Density-matrix bounds for HNO⁺ as the N–O bond stretches, (7e, 7o)

The model geometry is Cs, with these bond lengths in Å: N–O 1.12; N–H 1.08. Angle: H–N–O 125°. From there N–O is set to r = 1, 1.12, 1.3, 1.6, 1.9, 2.2 and 2.8 Å, the pieces moving rigidly. At each point H is the Coulomb Hamiltonian of 7 electrons in the 7 natural orbitals of a ²A′ CASSCF/STO-3G solution, with 4 inner orbitals (3 a′, 1 a″) kept full. The orbitals are instead those of ²A″ at 1.3, 1.6, 1.9, 2.2 and 2.8 Å. This finite model is defined by its integrals in double precision, and its lower bounds say nothing about the continuum.

Orbitals at 1.12 Å (Cs labels; main atomic weights):
1 (a′): σ(N–O); N 2s 51%, O 2p 40%
2 (a′): in-plane π(N–O); N 2p 51%, O 2p 46%
3 (a′): σ(N–O, N–H); N 2p 50%, O 2p 25%
4 (a′): in-plane π*(N–O); O 2p 52%, N 2p 33%
5 (a′): σ*(N–O); O 2p 28%, N 2p 25%, N 2s 25%
6 (a′): σ*(N–H); H 1s 52%, N 2p 36%
7 (a″): π*(N–O); N 2p 60%, O 2p 40%

E(r) is H's lowest doublet eigenvalue, in millihartree (mEh) from −127.750 hartree. The correlation energy will mean its depth below Φ, the high-spin determinant of these orbitals with most weight in that state. How do the lower bounds hold up along this path, and what do they prove about its shape?

Energy bounds are rounded outwards (lower ones down, upper ones up). The gaps and percentages that follow come from the printed numbers.

⟨H⟩ is linear in the one- and two-electron density matrices (the moments), so its minimum under conditions that every state obeys is a lower bound, here certified in interval arithmetic. The minimizing moments are called the optimum. With annihilators a, occupations n = a†a and their total N, ⟨B†B⟩ ≥ 0 for any linear combination B of monomials aa (D), a†a† (Q) or a†a (G). For aaa (T1) or a†aa (T2), the three-electron terms cancel in ⟨B†B + BB†⟩ ≥ 0. With S_z = S = 1/2, the sum rules are ⟨X(N↑ − 4)⟩ = ⟨X(N↓ − 3)⟩ = ⟨XS₊⟩ = 0 for X = 1 or a†a.

Full CI gives the trial state Ψ, which is numerically exact, so the gaps below are the lower bounds' own slack.
r | state | natural occupations | weight of Φ | correlation energy | E ≤
1 Å | ²A′ | 1.99 1.99 1.98 1.00 0.02 0.01 0.01 | 0.98 | 48.3 | 68.831
1.12 Å | ²A′ | 1.99 1.98 1.98 1.01 0.02 0.02 0.01 | 0.97 | 58.5 | −58.167
1.3 Å | ²A″ | 1.98 1.96 1.76 1.00 0.24 0.04 0.02 | 0.83 | 163 | −104.287
1.6 Å | ²A″ | 1.98 1.90 1.45 1.00 0.55 0.10 0.02 | 0.61 | 256 | −73.374
1.9 Å | ²A″ | 1.98 1.79 1.20 1.00 0.79 0.21 0.02 | 0.41 | 351 | −17.81
2.2 Å | ²A″ | 1.98 1.59 1.08 1.00 0.91 0.42 0.02 | 0.28 | 457 | 24.51
2.8 Å | ²A″ | 1.98 1.16 1.01 1.00 0.99 0.84 0.02 | 0.16 | 675 | 51.2
At 1.9 Å, 2.2 Å and 2.8 Å, Φ is a poor reference. It may lie well above the Hartree–Fock determinant, which would make the relative gaps there look smaller.

Lower bounds, with each gap as a share of the correlation energy:
r | DQ | DQG | DQG+T1 | DQG+T1+T2
1 Å | −153 (459%) | 58.69 (21%) | 66.13 (5.6%) | 68.719 (0.23%)
1.12 Å | −389 (566%) | −74.04 (27%) | −62.90 (8.1%) | −58.406 (0.41%)
1.3 Å | −554 (276%) | −123.85 (12%) | −110.57 (3.9%) | −105.015 (0.45%)
1.6 Å | −879 (315%) | −100.3 (11%) | −83.81 (4.1%) | −75.219 (0.72%)
1.9 Å | −1059 (297%) | −52.8 (10%) | −33.87 (4.6%) | −21.61 (1.1%)
2.2 Å | −1145 (256%) | −22.9 (10%) | −3.6 (6.2%) | 9.52 (3.3%)
2.8 Å | −1250 (193%) | −12.6 (9.5%) | 0.5 (7.5%) | 10.4 (6.0%)
mean seconds | 0.7 | 1.3 | 2.3 | 14

Next is the DQG optimum, uncertified. An eigenvalue is the least value of a condition's mean square over B with coefficients of norm 1 (– if above −10⁻⁵). At 1.12 Å, 1.9 Å, 2.2 Å and 2.8 Å another doublet is so close that the optimum may resemble a mixture of states.
r | DQG gap | largest difference from Ψ's occupations | T1 eigenvalue | T2 eigenvalue | gap closed by T1
1 Å | 10.141 | 0.037 | −0.0055 | −0.0093 | 73%
1.12 Å | 15.873 | 0.25 | −0.0077 | −0.012 | 70%
1.3 Å | 19.563 | 0.043 | −0.012 | −0.016 | 68%
1.6 Å | 26.926 | 0.026 | −0.021 | −0.030 | 61%
1.9 Å | 34.99 | 0.052 | −0.041 | −0.056 | 54%
2.2 Å | 47.41 | 0.11 | −0.053 | −0.072 | 41%
2.8 Å | 63.8 | 0.22 | −0.077 | −0.092 | 21%

At 1.12 Å, Ψ has the leading weights |2221000⟩ 0.970, |2112100⟩ 0.0055, |2201020⟩ 0.0022 (digits are occupations of that point's natural orbitals, in order). The DQG optimum violates T1, for example on orbitals 2 [in-plane π(N–O)], 3 [σ(N–O, N–H)], 4 [in-plane π*(N–O)] and 6 [σ*(N–H)]. Take B₁ = a₆↑a₄↑a₂↑ and B₂ = a₆↑a₄↑a₃↑ (braces are anticommutators).
rounded mean of | Ψ | DQG
{B₁†, B₁} = n₂↑n₄↑n₆↑ + (1−n₂↑)(1−n₄↑)(1−n₆↑) = 1 − n₂↑ − n₄↑ − n₆↑ + n₂↑n₄↑ + n₂↑n₆↑ + n₄↑n₆↑ | 0.0062 | 0.0041
{B₂†, B₂} = n₃↑n₄↑n₆↑ + (1−n₃↑)(1−n₄↑)(1−n₆↑) | 0.0024 | 0.0013
{B₁†, B₂} = [n₄↑n₆↑ − (1−n₄↑)(1−n₆↑)]a†₂↑a₃↑ = −(1 − n₄↑ − n₆↑)a†₂↑a₃↑ | 0.0024 | 0.0052
In the last column the cross term's size exceeds the Cauchy–Schwarz limit √(0.0041×0.0013) = 0.0023. For B = B₁ − B₂, ⟨B†B + BB†⟩ = 0.0041 + 0.0013 − 2×0.0052 = −0.0050, against 0.0038 in Ψ. Alone, this 2×2 block gives E ≥ −73.98, closing 0.4% of the gap.

That optimum also violates T2, for example on orbitals 2 [in-plane π(N–O)], 3 [σ(N–O, N–H)] and 5 [σ*(N–O)]. Take B₁ = a†₃↓a₃↑a₂↑ and B₂ = a†₅↓a₅↑a₃↑.
rounded mean of | Ψ | DQG
{B₁†, B₁} = n₂↑n₃↑(1−n₃↓) + (1−n₂↑)(1−n₃↑)n₃↓ = n₃↓ + n₂↑n₃↑ − n₂↑n₃↓ − n₃↑n₃↓ | 0.0070 | 0.0031
{B₂†, B₂} = n₃↑n₅↑(1−n₅↓) + (1−n₃↑)(1−n₅↑)n₅↓ | 0.0040 | 0.0010
{B₁†, B₂} = −[n₃↑ + (1−n₃↑)]a†₂↑a†₅↓a₅↑a₃↓ = −a†₂↑a†₅↓a₅↑a₃↓ | 0.0018 | 0.0029
In the last column the cross term's size exceeds the Cauchy–Schwarz limit √(0.0031×0.0010) = 0.0018. For B = B₁ − B₂, ⟨B†B + BB†⟩ = 0.0031 + 0.0010 − 2×0.0029 = −0.0017, against 0.0074 in Ψ. Alone, this 2×2 block gives E ≥ −74.02, closing 0.1% of the gap.

At 2.8 Å, where the DQG gap is largest in mEh, Ψ has the leading weights |2221000⟩ 0.158, |2111110⟩ 0.156, |2201200⟩ 0.152. The DQG optimum violates T1, for example on orbitals 2 [σ(N–O)], 4 [N 2pπ] and 6 [σ*(N–O)]. Take B₁ = a₆↑a₄↓a₄↑ and B₂ = a₄↓a₄↑a₂↑.
rounded mean of | Ψ | DQG
{B₁†, B₁} = n₄↑n₄↓n₆↑ + (1−n₄↑)(1−n₄↓)(1−n₆↑) = 1 − n₄↑ − n₄↓ − n₆↑ + n₄↑n₄↓ + n₄↑n₆↑ + n₄↓n₆↑ | 0.000 | 0.131
{B₂†, B₂} = n₂↑n₄↑n₄↓ + (1−n₂↑)(1−n₄↑)(1−n₄↓) | 0.000 | 0.043
{B₁†, B₂} = [n₄↑n₄↓ − (1−n₄↑)(1−n₄↓)]a†₆↑a₂↑ = −(1 − n₄↑ − n₄↓)a†₆↑a₂↑ | 0.000 | 0.089
In the last column the cross term's size exceeds the Cauchy–Schwarz limit √(0.131×0.043) = 0.075. For B = B₁ − 2B₂, ⟨B†B + BB†⟩ = 0.131 + 4×0.043 − 4×0.089 = −0.053, against 0.000 in Ψ. Alone, this 2×2 block gains next to nothing.

That optimum also violates T2, for example on orbitals 3 [in-plane π(N–O)], 4 [N 2pπ], 5 [in-plane π*(N–O)] and 6 [σ*(N–O)]. Take B₁ = a†₃↓a₅↑a₄↑, B₂ = a†₃↓a₆↑a₄↑ and B₃ = a†₃↓a₄↑a₃↑.
rounded mean of | Ψ | DQG
{B₁†, B₁} = (1−n₃↓)n₄↑n₅↑ + n₃↓(1−n₄↑)(1−n₅↑) = n₃↓ − n₃↓n₄↑ − n₃↓n₅↑ + n₄↑n₅↑ | 0.381 | 0.251
{B₂†, B₂} = (1−n₃↓)n₄↑n₆↑ + n₃↓(1−n₄↑)(1−n₆↑) | 0.131 | 0.223
{B₃†, B₃} = n₃↑(1−n₃↓)n₄↑ + (1−n₃↑)n₃↓(1−n₄↑) | 0.106 | 0.035
{B₁†, B₂} = [(1−n₃↓)n₄↑ − n₃↓(1−n₄↑)]a†₅↑a₆↑ = −(n₃↓ − n₄↑)a†₅↑a₆↑ | −0.001 | 0.011
{B₁†, B₃} = −[(1−n₃↓)n₄↑ − n₃↓(1−n₄↑)]a†₅↑a₃↑ = (n₃↓ − n₄↑)a†₅↑a₃↑ | 0.099 | 0.082
{B₂†, B₃} = −[(1−n₃↓)n₄↑ − n₃↓(1−n₄↑)]a†₆↑a₃↑ = (n₃↓ − n₄↑)a†₆↑a₃↑ | 0.001 | −0.070
For B = B₁ − B₂ − 3B₃, the last column gives ⟨B†B + BB†⟩ = 0.251 + 0.223 + 9×0.035 − 2×0.011 − 6×0.082 − 6×0.070 = −0.145, against 0.880 in Ψ. Alone, this 3×3 block gains next to nothing.

One point's lower bound and another's upper bound enclose E(2.8 Å) − E(1.3 Å), which the trial energies put at 155.487.
conditions | at least | at most | width over that
DQG | −12.6 − (−104.287) = 91.687 | 51.2 − (−123.85) = 175.05 | 54%
DQG+T1 | 0.5 − (−104.287) = 104.787 | 51.2 − (−110.57) = 161.77 | 37%
DQG+T1+T2 | 10.4 − (−104.287) = 114.687 | 51.2 − (−105.015) = 156.215 | 27%
DQG proves that 1.3 Å is the lowest of these points in this orbital space, whereas DQ cannot rule out 1 Å, 1.12 Å, 1.6 Å, 1.9 Å, 2.2 Å or 2.8 Å. That order need not hold for the real molecule.